Bounds on the magnetization curve of the spin-1 Heisenberg antiferromagnet on the stacked Shastry–Sutherland lattice, J = (1, 1, 1)

Spins 1 sit on the infinite stacked Shastry–Sutherland lattice (identical layers directly above each other). Its 3D cell has four sites (A1 to A4), and A3(0,−1,0) is A3 shifted by (0,−1,0) cells. Each cell's 14 bonds form three symmetry classes:
class 1, J₁ = 1: A1–A3, A1–A3(0,−1,0), A1–A4, A1–A4(1,0,0), A2–A3, A2–A3(−1,0,0), A2–A4, A2–A4(0,1,0) (in a layer, making sheets)
class 2, J₂ = 1: A1–A2, A3–A4(1,1,0) (in a layer, making dimers)
class 3, J₃ = 1: A1–A1(0,0,1), A2–A2(0,0,1), A3–A3(0,0,1), A4–A4(0,0,1) (between layers, making chains)
H = Σ J Sᵢ·Sⱼ − h Σ Sᶻᵢ counts each bond once, with ħ = 1. Bound the ground-state energy per site e at every h ≥ 0, and the field h* at which all spins become polarized.

Decimal bounds and ranges are rounded outwards (lower ends down, upper ends up). Gaps come from the rounded bounds.

Let c₁, c₂, c₃ be the mean of ⟨S·S⟩ over each class, and m that of ⟨Sᶻ⟩. Then e = 2c₁ + (1/2)c₂ + c₃ − hm. A piece with total spin T has Tᶻ ≤ T, so any rising line under its levels, plotted against T, is an operator inequality in Tᶻ. Averaged over the piece's symmetry copies, it holds for these means in any state. S₁, S₂, … are a piece's spins as listed, and a sum of spins shares its letter with its quantum number.

The bond A1–A3 has levels −2, −1, 1 at T = 0, 1, 2, so c₁ ≥ max[−2, 2m − 2, 4m − 3].
The bond A1–A2 likewise gives c₂ ≥ max[−2, 2m − 2, 4m − 3].
The bond A1–A1(0,0,1) likewise gives c₃ ≥ max[−2, 2m − 2, 4m − 3].
(a) On the triangle {A1, A2, A4}, T = S₁+S₂+S₃ gives S₁·S₂ + S₁·S₃ + S₂·S₃ = (1/2)T(T+1) − 3. Its lowest level for each T is −3, −2, 0, 3 at T = 0, 1, 2, 3, and Tᶻ averages to 3m. So
  2c₁ + c₂ ≥ max[−3, 3m − 3, 6m − 4, 9m − 6].
(b) On the square {A1, A3(0,0,1), A3, A1(0,0,1)} (opposite corners first), K = S₁+S₂, L = S₃+S₄ and T = K+L give K·L = (1/2)T(T+1) − (1/2)L(L+1) − (1/2)K(K+1). Its lowest level for each T is −6, −5, −3, 0, 4 at T = 0, 1, 2, 3, 4, and Tᶻ averages to 4m. So
  2c₁ + 2c₃ ≥ max[−6, 4m − 6, 8m − 7, 12m − 9, 16m − 12].
(c) On the 5-site piece {A1, A3, A1(0,0,1), A3(0,−1,0), A4(1,0,0)}, K = S₄+S₅, L = S₂+S₃+K and T = S₁+L give 2S₁·L + S₄·S₅ = T(T+1) − L(L+1) + (1/2)K(K+1) − 4. Its lowest level for each T is −6, −8, −9, −9, −1, 9 at T = 0, 1, 2, 3, 4, 5, and Tᶻ averages to 5m. So
  6c₁ + c₂ + 2c₃ ≥ max[−9, 40m − 33, 50m − 41].
(d) The 5-site piece {A1, A1(0,0,1), A1(0,0,−1), A3(0,−1,0), A4(1,0,0)} has the levels of (c), and Tᶻ averages to 5m. So
  4c₁ + c₂ + 4c₃ ≥ max[−9, 40m − 33, 50m − 41].

Minimizing e under these, with c₁ ≤ 1, c₂ ≤ 1, c₃ ≤ 1 and |m| ≤ 1, gives a broken line:
h | optimal c₁, c₂, c₃ | optimal m | e ≥
0 to 1/2 | −1, −1, −1 | 0 | −7/2
1/2 to 11/2 | −23/20, 1/5, −23/20 | 3/10 | −67/20 − (3/10)h
11/2 to 7 | −5/6, −1/3, −4/3 | 1/3 | −19/6 − (1/3)h
7 to 9 | −1/2, 0, −1 | 1/2 | −2 − (1/2)h
9 to 21/2 | −1/6, 1/3, −1/3 | 2/3 | −1/2 − (2/3)h
21/2 to 25/2 | 0, 3/4, 0 | 3/4 | 3/8 − (3/4)h
above 25/2 | 1, 1, 1 | 1 | 7/2 − h
As e is concave in h, and its slope is at least −1, only the corners need proof, each by a positive combination of the inequalities. For example:
  h = 0: e = (1/6)(2c₁ + c₂) + (1/6)(6c₁ + c₂ + 2c₃) + (1/6)(4c₁ + c₂ + 4c₃) ≥ −1/2 − 3/2 − 3/2 = −7/2
  h = 7: e = (1/2)(2c₁ + c₂ − 6m) + (c₁ + c₃ − 4m) ≥ −2 − 7/2 = −11/2
  h = 25/2: e = (c₁ − 4m) + (c₃ − 4m) + (1/2)(2c₁ + c₂ − 9m) ≥ −3 − 3 − 3 = −9

Trial states give upper bounds. In the cone state the spins have azimuth 0° at A1, 0° at A2, 180° at A3, 180° at A4, advancing by 0°, 0° and 180° per cell along the axes, and one polar angle θ. So e ≤ −(5/2) sin²θ + (7/2) cos²θ − h cos θ, which is least at cos θ = (1/12)h, up to 1.
State 1 has all spins up: c₁ = 1, c₂ = 1, c₃ = 1 and m = 1, so e ≤ 7/2 − h.

The pieces are added one at a time below. Gaps are relative to 2.500, the size of the trial energy at h = 0. The last column is what the inequalities allow once e is at most the trial energy, before that is rounded.
h | e ≥ from bonds | with (a) | with (b) | with (c) | with (d) | e ≤ | gap | m over its saturated value
0 | −7.000 | −5.500 | −4.500 | −4.000 | −3.500 | −2.500 (cone) | 40% | ≤ 0.43
2 | −7.000 | −5.500 | −4.500 | −4.067 | −3.950 | −2.666 (cone) | 51% | ≤ 0.55
4 | −7.000 | −5.500 | −4.625 | −4.600 | −4.550 | −3.166 (cone) | 55% | ≤ 0.67
6 | −7.000 | −5.667 | −5.167 | −5.167 | −5.167 | −4.000 (cone) | 47% | 0.09 to 0.77
8 | −7.500 | −6.500 | −6.000 | −6.000 | −6.000 | −5.166 (cone) | 33% | 0.22 to 0.86
10 | −8.500 | −7.500 | −7.167 | −7.167 | −7.167 | −6.666 (cone) | 20% | 0.38 to 0.94
12 | −9.500 | −8.667 | −8.625 | −8.625 | −8.625 | −8.500 (state 1) | 5.0% | 0.66 to 1.00

Above h = 25/2 the lower bound equals the polarized state's energy, so h* ≤ 25/2. The cone is lower than that state up to h = 12. So 12.000 ≤ h* ≤ 12.500.